An electron around a charged core in a spherical shell with a Robin wall: local-energy bounds

In effective atomic units, H = −½∇² − 0.0625/r⁴ + 1/r acts in the 3D continuum region 0.5 < r < 2, with ψ = 0 at r = 0.5 and ∂ψ/∂r = −0.25ψ at r = 2. The core's polarizability is 0.125. Bound E, the lowest level with ℓ = 0, from both sides. Levels are counted within that sector.

Bounds, including intermediate ones, are rounded outwards (lower ones down, upper ones up). Gaps and shortfalls come from the printed numbers.

Since −0.0625/r⁴ + 1/r ≥ 127/256, and the lowest level without it is at least 0.3682, E ≥ 0.8642.

Put r = 0.5 + 1.5x and write the radial function as f(x)/r. On 0 < x < 1,
  Hf = [−(2 + 24x + 108x² + 216x³ + 162x⁴)f″ + (9 + 162x + 486x² + 486x³)f]/(9 + 108x + 486x² + 972x³ + 729x⁴).
The boundary conditions are f(0) = 0 and f′(1) = (3/8)f(1). If f > 0 inside, E lies between the extremes of the local energy e = Hf/f (Barta). For e to stay finite, f needs f″(0) = 0.

For f = a₀ + a₁x + a₂x² + a₃x³ that means a₀ = 0, a₂ = 0 and 3a₀ − 5a₁ − 13a₂ − 21a₃ = 0, so f = 21x − 5x³ = x(21 − 5x²). Then e = (83 + 1374x + 4467x² + 5292x³ + 810x⁴ − 810x⁵)/(63 + 756x + 3387x² + 6624x³ + 4293x⁴ − 1620x⁵ − 1215x⁶), which is least at x = 1 and greatest near x = 0.09, so 701/768 ≤ E ≤ 1.509.

Degree 4 allows:
  f = x(9 + 2x² − 3x³) = 9x + 2x³ − 3x⁴,
  f′ = 9 + 6x² − 12x³,
  f″ = 12x − 36x²,
  (9 + 108x + 486x² + 972x³ + 729x⁴)·Hf = 57x + 1242x² + 3960x³ + 5967x⁴ + 6318x⁵ + 5346x⁶ − 1458x⁷,
  e = (19 + 414x + 1320x² + 1989x³ + 2106x⁴ + 1782x⁵ − 486x⁶)/(27 + 324x + 1464x² + 2979x³ + 2403x⁴ + 162x⁵ − 486x⁶ − 729x⁷).
Expand both polynomials in x^j(1 − x)^(7 − j):
j | numerator | denominator | ratio
0 | 19 | 27 | 0.704
1 | 547 | 513 | 1.066
2 | 4203 | 3975 | 1.057
3 | 15464 | 16104 | 0.960
4 | 32207 | 36384 | 0.885
5 | 39843 | 45312 | 0.879
6 | 26569 | 28416 | 0.935
7 | 7144 | 6144 | 1.163
The denominators are positive, so f has no other zero and e is a weighted mean of the ratios. Rows 0 and 7, rounded outwards, prove 0.703 ≤ E ≤ 1.163.

Degree 9 does better:
  f = x(19 + 25x³ − 111x⁴ + 191x⁵ − 178x⁶ + 88x⁷ − 18x⁸) = 19x + 25x⁴ − 111x⁵ + 191x⁶ − 178x⁷ + 88x⁸ − 18x⁹,
  f′ = 19 + 100x³ − 555x⁴ + 1146x⁵ − 1246x⁶ + 704x⁷ − 162x⁸,
  f″ = 300x² − 2220x³ + 5730x⁴ − 7476x⁵ + 4928x⁶ − 1296x⁷,
  (9 + 108x + 486x² + 972x³ + 729x⁴)·Hf = 171x + 2478x² + 6474x³ + 18879x⁴ + 55443x⁵ − 22465x⁶ − 198768x⁷ + 196272x⁸ + 307044x⁹ − 565056x¹⁰ + 243972x¹¹ − 8748x¹²,
  e = (171 + 2478x + 6474x² + 18879x³ + 55443x⁴ − 22465x⁵ − 198768x⁶ + 196272x⁷ + 307044x⁸ − 565056x⁹ + 243972x¹⁰ − 8748x¹¹)/(171 + 2052x + 9234x² + 18693x³ + 15552x⁴ + 1881x⁵ − 10620x⁶ − 15273x⁷ + 27567x⁸ + 7047x⁹ − 52974x¹⁰ + 46656x¹¹ − 13122x¹²).
Expand both polynomials in x^j(1 − x)^(12 − j):
j | numerator | denominator | ratio
0 | 171 | 171 | 1.000
1 | 4530 | 4104 | 1.104
2 | 45018 | 43092 | 1.045
3 | 257529 | 261513 | 0.985
4 | 1010199 | 1022544 | 0.988
5 | 2830775 | 2719917 | 1.041
6 | 5444597 | 5053383 | 1.077
7 | 6927177 | 6597162 | 1.050
8 | 6042298 | 6002640 | 1.007
9 | 3778219 | 3743424 | 1.009
10 | 1571457 | 1509120 | 1.041
11 | 351206 | 354816 | 0.990
12 | 35696 | 36864 | 0.968
Rows 12 and 1 prove 0.968 ≤ E ≤ 1.104. Subdivision sharpens that to 0.968 ≤ E ≤ 1.050, with e least at x = 1.

The next level in the sector is Δ ≈ 4.57 higher. Polynomials fitted to flatten e about a numerical solution's energy, checked exactly, give:
degree | lower | upper | gap/Δ | seconds
5 | 0.83 | 1.12 | 0.063 | 0.008
7 | 0.95 | 1.06 | 0.024 | 0.01
9 | 0.995 | 1.022 | 0.0059 | 0.01
11 | 1.0065 | 1.0119 | 0.0012 | 0.02
14 | 1.00906 | 1.00945 | 8.5e-5 | 0.03
17 | 1.009245 | 1.009271 | 5.7e-6 | 0.03
21 | 1.00925785 | 1.00925836 | 1.1e-7 | 0.06

At E ≈ 1.009258 the eigenfunction's series begins x − 0.00694x³ + 2.25x⁴ − 16.2x⁵, and f/19 begins x + 1.32x⁴ − 5.84x⁵. The printed f of degree 9 has ⟨r⟩ ≈ 1.595, against 1.597 for the eigenfunction (both uncertified). Its bounds are 0.018 Δ apart, while its mean energy is only 1.4e-5 Δ above E (from unrounded values). The comparison bound falls short of the best upper bound by 0.032 Δ (potential's minimum).

The sector's lowest level of H + g/r is concave in g, with slope ⟨1/r⟩. Local-energy bounds put it above 1.07460 at g = 0.1, above 0.94380 at g = −0.1 and below 1.00926 at g = 0. The two chords give 0.6534 ≤ ⟨1/r⟩ ≤ 0.6546.